Choosing moments to bound the energy of an eight-site piece of the triangular lattice in the Hubbard model

The sites, with one orbital each, lie on a triangular grid:

     1
   2   3
 4   5   6   7
       8

The 12 nearest-neighbour bonds are 1–2–3, 4–5–6–7, 1–3, 2–4, 2–5, 3–5, 3–6, 5–8 and 6–8. The Hamiltonian is H = −t Σ hᵢⱼ + U Σ nᵢ↑nᵢ↓, where hᵢⱼ = Σσ (c†ᵢσ cⱼσ + h.c.) hops along a bond. Here t = −1 and U = 8, so energies are in units of |t|.

E₀ is the lowest energy of this finite lattice model with four electrons. Which of 11 families of constraints raise a lower bound on it most cheaply?

Bounds are rounded outwards (lower ones down, upper ones up), and in the table of candidates, shares between 1.5% and 2% are rounded down. Unless stated otherwise, gaps and percentages come from the printed numbers.

The one-electron levels are −1.955, −1.749, −1.387, −0.647, 0.091, 0.700, 1.463 and 3.484, so four free electrons close a shell below a gap of 0.362, at a total of −7.41. With the interaction, the best determinant found, with Sᶻ = 2, gives E₀ ≤ −5.738, and a Lanczos vector of spin 1 over 784 determinants gives E₀ ≤ −5.982. Their difference, 0.244, serves as the correlation energy.

A ground state makes the matrix ⟨A†B⟩ positive semidefinite for A, B in any list of operators, and has ⟨A†(Σnᵢ − 4)⟩ = 0, so the least ⟨H⟩ under these conditions is a lower bound. The first list has 1, cᵢσ, nᵢ, nᵢ↑nᵢ↓, cᵢ↑cᵢ↓, the spins Sᵢ and their adjoints. Averaging over spin rotations leaves 212 unknown moments, and the bound is −7.407. No state has the optimal moments found. They make site 5 empty, single and double with probabilities p₀ = 0.000, p₁ = 1.000 and p₂ = 0.000, for which Cauchy–Schwarz limits √(⟨h₂₅⟩² + ⟨h₃₅⟩² + ⟨h₄₅⟩² + ⟨h₅₆⟩² + ⟨h₅₈⟩²) to √(8p₁)(√p₀ + √p₂) = 0.00, yet they have √(1.044² + 0.739² + 0.527² + 0.561² + 0.786²) = 1.69.

At site 2 the equations of motion are
  [c₂↑, H] = c₁↑ + c₃↑ + c₄↑ + c₅↑ + 8n₂↓c₂↑,
  [n₂↓c₂↑, H] = 8n₂↓c₂↑ + (n₂↓c₁↑ − S⁻₂c₁↓ + c†₁↓c₂↑c₂↓) + (n₂↓c₃↑ − S⁻₂c₃↓ + c†₃↓c₂↑c₂↓) + (n₂↓c₄↑ − S⁻₂c₄↓ + c†₄↓c₂↑c₂↓) + (n₂↓c₅↑ − S⁻₂c₅↓ + c†₅↓c₂↑c₂↓).
They suggest some of these 11 candidates, each taken together with adjoints, spin-rotated images and i ↔ j:
- Hubbard operators: nᵢ↓cᵢ↑ on the 8 sites
- spin-flip hops: c†ᵢ↑cⱼ↓ on the 12 bonds
- singlet pairs: cᵢ↑cⱼ↓ − cᵢ↓cⱼ↑ on the 12 bonds
- spin-dressed electrons: Sᶻᵢcⱼ↑ + S⁻ᵢcⱼ↓ on the 12 bonds
- charge-dressed electrons: nᵢcⱼ↑ on the 12 bonds
- pair-dressed holes: c†ⱼ↓cᵢ↑cᵢ↓ on the 12 bonds
- electron triples: cᵢ↑cᵢ↓cⱼ↑ on the 12 bonds
- assisted hops: Σσ (nᵢ,−σ − ½)c†ᵢσ cⱼσ on the 12 bonds
- distant spin dressings: Sᶻᵢcₖ↑ + S⁻ᵢcₖ↓ on the 12 pairs i, k two bonds apart
- two-site density matrices: ρ ⪰ 0 on the 12 bonds
- three-site density matrices: ρ ⪰ 0 on the 21 connected triples

Each round tries every candidate left. The table gives the share of the remaining gap that it closes, and in brackets the moments that it adds. Of those that close at least 2% and a third of the round's largest share, the best per added moment is kept. A row ends when its family is kept, and too large means over 3500 moments. Nothing tried in round 6 reaches 2%, so we stop there. Figures for sets whose bounds aren't printed use unrounded values.

candidate | round 1 | round 2 | round 3 | round 4 | round 5 | round 6
Hubbard operators | 36% (84)
spin-flip hops | 0% (228) | 0% (204) | 1% (157) | 0.2% (134) | 0% (103) | too large
singlet pairs | 5% (162) | 0% (138) | 0% (138) | 0% (138) | 0.2% (107) | too large
spin-dressed electrons | 0% (413) | 67% (491)
charge-dressed electrons | 6% (395) | 30% (473) | 26% (738) | 24% (961)
pair-dressed holes | 22% (370) | 1.7% (490) | 14% (755) | 12% (999) | too large | too large
electron triples | 0% (366) | 0% (342) | 0.2% (311) | 0.4% (311) | 1% (280) | too large
assisted hops | 24% (896) | 16% (848) | 5% (818) | 4% (818) | 1% (661) | too large
distant spin dressings | 0% (418) | 16% (508) | 39% (849)
two-site density matrices | 15% (36) | 1% (0) | 5% (0) | 3% (0) | 0.2% (0) | 0% (0)
three-site density matrices | 62% (1500) | 45% (1428) | 34% (1177) | 25% (1113) | 22% (903)

round | added | moments | largest block | seconds for the kept set | E₀ ≥ | gap/correlation energy
1 | Hubbard operators | 296 | 16 | 0.07 | −6.896 | 375%
2 | spin-dressed electrons | 787 | 40 | 0.4 | −6.282 | 123%
3 | distant spin dressings | 1636 | 64 | 2.1 | −6.164 | 75%
4 | charge-dressed electrons | 2597 | 88 | 9.7 | −6.120 | 57%
5 | three-site density matrices | 3500 | 88 | 23 | −6.089 | 44%

The spin-dressed electrons work together with the Hubbard operators: they raise the bound by under 0.001 in round 1, but by 0.614 in round 2. Once the spin-dressed electrons are in, the gain from three-site density matrices falls from 0.414 to 0.103. Leaving one family out of the final set multiplies its gap by 3.7 (Hubbard operators), 3.5 (spin-dressed electrons), 1.49 (distant spin dressings), 1.27 (charge-dressed electrons) and 1.29 (three-site density matrices).

Here are some uncertified moments of the optima found, beside the trial state's. Spin correlations are left out where the energy needn't fix them yet.

moment | round 1 | round 2 | round 5 | trial state
⟨n₁⟩ | 0.368 | 0.469 | 0.459 | 0.443
⟨n₂⟩ | 0.709 | 0.595 | 0.606 | 0.600
⟨n₃⟩ | 0.511 | 0.545 | 0.579 | 0.590
⟨n₄⟩ | 0.458 | 0.510 | 0.455 | 0.441
⟨n₅⟩ | 0.719 | 0.616 | 0.618 | 0.615
⟨n₁↑n₁↓⟩ | 0.0003 | 0.001 | 0.001 | 0.002
⟨n₂↑n₂↓⟩ | 0.001 | 0.002 | 0.001 | 0.0004
⟨n₃↑n₃↓⟩ | 0.00005 | 0.006 | 0.009 | 0.010
⟨n₄↑n₄↓⟩ | 0.0003 | 0.0005 | 0.001 | 0.001
⟨n₅↑n₅↓⟩ | 0.0004 | 0.006 | 0.007 | 0.007
⟨h₁₂⟩ | −0.768 | −0.658 | −0.582 | −0.551
⟨h₁₃⟩ | −0.379 | −0.567 | −0.614 | −0.640
⟨h₂₃⟩ | −0.316 | −0.279 | −0.306 | −0.283
⟨h₂₄⟩ | −0.698 | −0.657 | −0.608 | −0.614
⟨h₂₅⟩ | −0.451 | −0.315 | −0.328 | −0.307
⟨S₁·S₂⟩ | – | 0.012 | 0.020 | 0.026
⟨S₁·S₃⟩ | – | −0.006 | 0.004 | 0.001
⟨S₂·S₃⟩ | – | 0.022 | 0.025 | 0.020
⟨S₂·S₄⟩ | – | 0.020 | 0.029 | 0.034

The mean occupations per one-electron orbital, each rounded on its own, are:

level | round 1 | round 2 | round 5 | trial state
−1.955 | 1.557 | 1.585 | 1.586 | 1.609
−1.749 | 1.362 | 1.124 | 1.071 | 0.997
−1.387 | 1.076 | 1.049 | 0.981 | 0.999
−0.647 | 0.001 | 0.158 | 0.232 | 0.262
0.091 | 0.001 | 0.007 | 0.024 | 0.028
0.700 | 0.002 | 0.022 | 0.047 | 0.040
1.463 | 0.001 | 0.037 | 0.045 | 0.047
3.484 | 0.0001 | 0.019 | 0.015 | 0.019

With the multipliers checked in interval arithmetic, the families kept give −6.089 ≤ E₀ ≤ −5.982. For other values of U, here is the bracket with the first list and Hubbard operators, and the share of it that one more family closes.

U | −8 | −2 | 1 | 2 | 4 | 16
E₀ ≤ | −18.411 | −9.253 | −6.855 | −6.518 | −6.227 | −5.821
E₀ ≥ | −19.063 | −9.573 | −7.033 | −6.955 | −6.916 | −6.884
spin-flip hops | 0% | 0% | 0% | 0% | 0% | 0%
singlet pairs | 0% | 0% | 0% | 0% | 0% | 0%
spin-dressed electrons | 20% | 42% | 70% | 65% | 67% | 67%
charge-dressed electrons | 71% | 59% | 38% | 32% | 31% | 29%
pair-dressed holes | 19% | 18% | 20% | 10% | 4% | 1%
electron triples | 0% | 0% | 0% | 0% | 0% | 0%
assisted hops | 5% | 0.2% | 6% | 10% | 15% | 17%
distant spin dressings | 1% | 7% | 35% | 26% | 20% | 14%
two-site density matrices | 2% | 2% | 5% | 3% | 1% | 0.3%
three-site density matrices | 49% | 37% | 60% | 50% | 48% | 41%